Weighted clusters for the spin-1 bilinear-biquadratic model on the ruby lattice, J = (1, 0.5), b = 1.5

Spins 1 sit on the infinite ruby lattice (3.4.6.4). Its 2D cell has six sites (A1 to A6), and A4(0,1) is A4 shifted by (0,1) cells. Each cell's twelve bonds form two symmetry classes:
class 1, J₁ = 1: A1–A3, A1–A6, A2–A4, A2–A5, A3–A6, A4–A5 (making triangles)
class 2, J₂ = 0.5: A1–A2, A1–A4(0,1), A2–A3(−1,0), A3–A5(0,1), A4–A6(−1,0), A5–A6 (making hexagons)
H = Σ J [Sᵢ·Sⱼ + b (Sᵢ·Sⱼ)²] counts each bond once, with b = 1.5 and ħ = 1. Bound the ground-state energy per site, e.

Bounds are rounded outwards (lower ones down, upper ones up). Gaps and percentages come from the printed numbers.

Let c₁, c₂ be the means of ⟨S·S⟩ over each class and q₁, q₂ those of ⟨(S·S)²⟩ over each class. Then e = c₁ + 0.5 c₂ + 1.5 q₁ + 0.75 q₂. One bond has S·S = −2, −1, 1 at total spin 0, 1, 2, with levels 4, 0.5, 2.5 in class 1; 2, 0.25, 1.25 in class 2. Term by term, e ≥ 0.5 + 0.25 = 0.7500.

Any state bounds e from above. These repeat a unit along the given cell vectors, perhaps with commuting or disjoint gates on top, so that interval arithmetic can evaluate them on the infinite lattice.
optimized unit | repeated by | e ≤
six unentangled spins | (1,0) (0,1) | 2.25 + 10⁻⁶
two 9-site clusters | (1,1) (1,−2) | 1.4696
two 9-site clusters joined by six 3-site gates | (1,1) (1,−2) | 1.4694

For Anderson's cluster bound, spread one cell's total couplings, 6 for c₁, 3 for c₂, 9 for q₁ and 4.5 for q₂, over the matching terms in a cluster, to make an operator W. Averaged over its symmetry copies, ⟨W⟩ = 6e in the ground state, so e ≥ λ/6 for its lowest eigenvalue λ. The weights can be tuned, and other terms added with weights that cancel over equivalent places, since neither changes that average. These are five of 33 clusters tried with tuned weights, each the best trade-off of bound and simplicity in its size range, except IV, picked as a weaker contrast:
I, A1 with two of its four neighbours and two further sites: A1, A3, A6, A2(1,0), A4(1,0)
II, a square with two of its six neighbours: A1, A2, A5, A6, A3, A4
III, A1 with two of its four neighbours and five further sites: A1, A3, A6, A2(1,0), A4(1,0), A5(1,0), A5, A5(0,1)
IV, a square with four of its six neighbours: A1, A2, A5, A6, A3(−1,0), A3(0,−1), A4(1,0), A4(0,1)
V, a class-1 triangle with its six neighbours: A1, A3, A6, A2, A5, A2(1,0), A4(1,0), A4(0,1), A5(0,1)

The table has certified lower bounds on e, with the number of free weights in brackets. The gap is from a row's best bound to the best trial state's energy, relative to 1.5306, that state's depth below the infinite-temperature energy 3.
cluster | sites | bonds by class | equal weights | tuned weights | added pair terms | added four-site terms | gap | seconds
I | 5 | 4+2 | 1.3341 | 1.3691 (4) | none free | none free | 6.6% | 0.2
II | 6 | 6+2 | 1.2938 | 1.3691 (2) | none free | none free | 6.6% | 0.3
III | 8 | 6+4 | 1.3467 | 1.4142 (8) | 1.4170 (14) | 1.4183 (28) | 3.3% | 3
IV | 8 | 2+6 | 1.1461 | 1.3065 (2) | none free | none free | 11% | 0.5
V | 9 | 6+6 | 1.4116 | 1.4238 (2) | none free | not run | 3.0% | 1
On V, tuned weights close 21% of the gap from 1.4116 and added pair terms none. The 6 sites of II beat the 8 of IV by 0.0626.

Number the sites of V from 1 to 9. Each row's terms share its weight evenly.
for | terms | equal weight | mean in a ground state of that W | tuned weight
c₁ | 1–2, 1–3, 2–3 | 3 | −0.904 | 5.4
c₁ | 4–5, 6–7, 8–9 | 3 | −0.941 | 0.6
c₂ | 1–4, 1–8, 2–6, 2–9, 3–5, 3–7 | 3 | −0.133 | 3
q₁ | 1–2, 1–3, 2–3 | 4.5 | 1.007 | 8.8
q₁ | 4–5, 6–7, 8–9 | 4.5 | 1.003 | 0.2
q₂ | 1–4, 1–8, 2–6, 2–9, 3–5, 3–7 | 4.5 | 1.190 | 4.5
Equal weights let c₁ be −0.941 on 4–5 but −0.904 on the equivalent 1–2. Tuning gives these two terms the weights 0.20 and 1.8, and both means become −0.929 in a mixture of the tuned W's lowest states. For total Sᶻ = 0, 1, 2, 3, 4, W's lowest levels are 8.5432, 8.5571, 8.5571, 8.5675, 8.9675, and no other sector goes below the least of them. With these rounded weights, interval Cholesky factorization proves W ≥ 8.5431, so e ≥ 1.4238.

So 1.4238 ≤ e ≤ 1.4694, which is 0.7806 to 0.8262 below the unentangled state's 2.25. Diagonalizing 12 sites with periods (1,0) (1,−2) gives an uncertified 1.4260.
uncertified mean | optimum of cluster V | best trial state | difference × coefficient in e
c₁ | −0.9291 | −0.9713 | −0.0422
c₂ | −0.1020 | −0.0424 | 0.0298
q₁ | 1.0040 | 1.0017 | −0.0035
q₂ | 1.1973 | 1.2791 | 0.0614
The last column adds up to 0.0455, which differs from cluster V's gap of 0.0456 owing to rounding.

Retuning cluster III, without added terms, at other values of b gives these bounds, beside its uncertified means:
b | e ≥ | c₁ | c₂ | q₁ | q₂
0 | −1.3602 | −0.75 | −1.22 | 1.54 | 2.28
0.5 | −0.2561 | −0.95 | −0.45 | 1.08 | 1.50
1 | 0.6055 | −0.95 | −0.19 | 1.02 | 1.27
2 | 2.2042 | −0.89 | −0.10 | 1.00 | 1.13
2.5 | 2.9843 | −0.85 | −0.09 | 1.00 | 1.10
3.5 | 4.5275 | −0.80 | −0.09 | 1.00 | 1.07
Used as a trial state at another b, the original ground state has energy e + (q₁ + 0.5 q₂)(b − 1.5), which can't be below that row's bound. Since e ≤ 1.4694, b = 3.5 gives q₁ + 0.5 q₂ ≥ (4.5275 − 1.4694)/2 ≥ 1.529 and b = 0.5 gives q₁ + 0.5 q₂ ≤ (−0.2561 − 1.4694)/(−1) ≤ 1.726.